Ground-state bootstrap of a Kerr oscillator with two-photon driving

A bosonic mode a has, with no cut-off on the number of quanta,
  H = a†²a² − 2a†a − 0.25(a†² + a²) − 0.25(a†²a + a†a²) − 0.25(a†³a + a†a³).
Bound its lowest eigenvalue E₀ on both sides.

Bounds, including derived ones, are rounded outwards (lower ones down, upper ones up). Widths and growth factors come from the printed numbers, and keep two significant digits.

Means are taken in a ground state, averaged over complex conjugation, so they are real. The equation of motion is
  [a, H] = −0.75a†²a + 2a†a² − 0.25a³ − 0.5a†a − 0.25a² − 0.5a† − 2a
For y(m, n) = ⟨a†ᵐaⁿ⟩, stationarity is the recursion
  −0.25(m − 3n) y(m + 2, n) + 2(m − n) y(m + 1, n + 1) − 0.25(3m − n) y(m, n + 2) − 0.25(m − 2n) y(m + 1, n) − 0.25(2m − n) y(m, n + 1) + 0.25n(3n − 1) y(m + 1, n − 1) + (m − n)(m + n − 3) y(m, n) − 0.25m(3m − 1) y(m − 1, n + 1) + 0.25n(n − 1) y(m, n − 1) − 0.25m(m − 1) y(m − 1, n) + 0.25n(n − 1)² y(m, n − 2) − 0.25m(m − 1)² y(m − 2, n) = 0
Some of its first cases, as ⟨[O, H]⟩ = 0, are
  O = a: −0.25⟨a³⟩ + 1.25⟨a†a²⟩ − 0.25⟨a²⟩ − 0.5⟨a†a⟩ − 2.5⟨a⟩ = 0
  O = a²: −0.5⟨a⁴⟩ + 4⟨a†a³⟩ − 1.5⟨a†²a²⟩ − 0.5⟨a³⟩ − ⟨a†a²⟩ − 2⟨a²⟩ − 2.5⟨a†a⟩ − 0.5⟨a⟩ − 0.5 = 0
  O = a†a²: 0.25⟨a†a⁴⟩ + 0.75⟨a†²a³⟩ − 0.75⟨a†²a²⟩ + 0.5⟨a³⟩ − 2.5⟨a†a²⟩ − 0.5⟨a†a⟩ − 0.5⟨a⟩ = 0
  O = a³: −0.75⟨a⁵⟩ + 6⟨a†a⁴⟩ − 2.25⟨a†²a³⟩ − 0.75⟨a⁴⟩ − 1.5⟨a†a³⟩ − 6⟨a†a²⟩ − 1.5⟨a²⟩ − 3⟨a⟩ = 0
No operator lowers the ground energy, so ⟨O†[H, O]⟩ ≥ 0:
  O = a: ⟨a†a³⟩ − 2⟨a†²a²⟩ + 0.75⟨a†a²⟩ + 0.5⟨a²⟩ + 2⟨a†a⟩ ≥ 0
  O = a†: −⟨a†a³⟩ + 2⟨a†²a²⟩ − 0.75⟨a†a²⟩ − 2⟨a²⟩ + 2⟨a†a⟩ − ⟨a⟩ − 2 ≥ 0
  O = a†a: ⟨a†a³⟩ + 0.25⟨a†a²⟩ + ⟨a²⟩ ≥ 0
  O = a²: 2⟨a†²a⁴⟩ − 4⟨a†³a³⟩ + 1.5⟨a†²a³⟩ + 2.5⟨a†a³⟩ + 2⟨a†²a²⟩ + 0.5⟨a†a²⟩ + 0.5⟨a²⟩ ≥ 0
  O = a†²: −2⟨a†²a⁴⟩ + 4⟨a†³a³⟩ − 1.5⟨a†²a³⟩ − 12.5⟨a†a³⟩ + 22⟨a†²a²⟩ − 7.5⟨a†a²⟩ − 14.5⟨a²⟩ + 16⟨a†a⟩ − 6⟨a⟩ − 4 ≥ 0

For a short certificate, H equals −6.27 + v†Gv, where the positive pivots of G's Gaussian elimination show that it is a sum of squares:
  v = (a†a, a†², a, a†, 1), G = [0.92779, −0.25, 0.1605, −0.5429, −2.011; −0.25, 0.07221, 0, 0.1324, 0.4646; 0.1605, 0, 0.44627, −0.2146, −1.111; −0.5429, 0.1324, −0.2146, 0.3591, 1.3891; −2.011, 0.4646, −1.111, 1.3891, 5.76648], pivots ≈ 0.93, 0.0048, 0.033, 0.0013, 0.0071
So E₀ ≥ −6.27.

By themselves, squares O†O with O above degree 2 add nothing, since their leading terms can't cancel. They count in the rows that impose both ⟨O†O⟩ ≥ 0 and ⟨O†[H, O]⟩ ≥ 0. The table has the least and greatest ⟨H⟩ that the constraints allow, for all O up to a degree, from exactly checked semidefinite duals. The width between them is relative to 0.173, the best upper bound's gain over the best coherent state, whose energy is about −6.

constraints | free moments | lower | upper | width | seconds
squares only | 8 | −6.1789 | none | — | 0.01
both, degree 2 | 9 | −6.1789 | −1.051 | 30 | 0.03
both, degree 3 | 12 | −6.172643 | −3.537 | 15 | 0.06
both, degree 4 | 15 | −6.172608213 | −6.172563 | 2.6×10⁻⁴ | 0.09
both, degree 5 | 18 | −6.172608197 | −6.172608196 | 5.8×10⁻⁹ | 0.2

A trial state with 70 oscillator states gives E₀ ≤ −6.172608196. With constraints left out at degree 4, each bound's distance from the opposite end of the best interval, [−6.172608197, −6.172608196], grows by the factor in brackets:

restriction | lower | upper
O above degree 2 only annihilates | −6.1750 (×1.4×10⁵) | −1.697 (×99000)
O above degree 2 has at most one creation operator | −6.17293 (×19000) | −2.963 (×71000)
⟨O†[H, O]⟩ ≥ 0 only to degree 3, stationarity kept | −6.172608233 (×2.2) | −6.172556 (×1.2)
⟨O†O⟩ only to degree 3 | −6.172620 (×690) | −5.372 (×18000)

With ⟨H⟩ at most the trial state's energy, the constraints bound other means, beside uncertified values.

mean of | certified at degree 4 | an optimum with squares only
a†a | [4.02786, 4.02787] | 4.03
a†²a² | [15.46377, 15.46378] | 15.44
a† + a | [3.97602, 3.97603] | 3.97
a†² + a² | [7.71760, 7.71761] | 7.70

The best coherent state, rounded to a = 2, gives E₀ ≤ −6.000. The ratio ⟨a†²a²⟩/⟨a†a⟩² is in [0.9531, 0.9532], so the number distribution is narrower than Poisson's. The variance of a + a† is in [0.9645, 0.9647], below the vacuum's 1.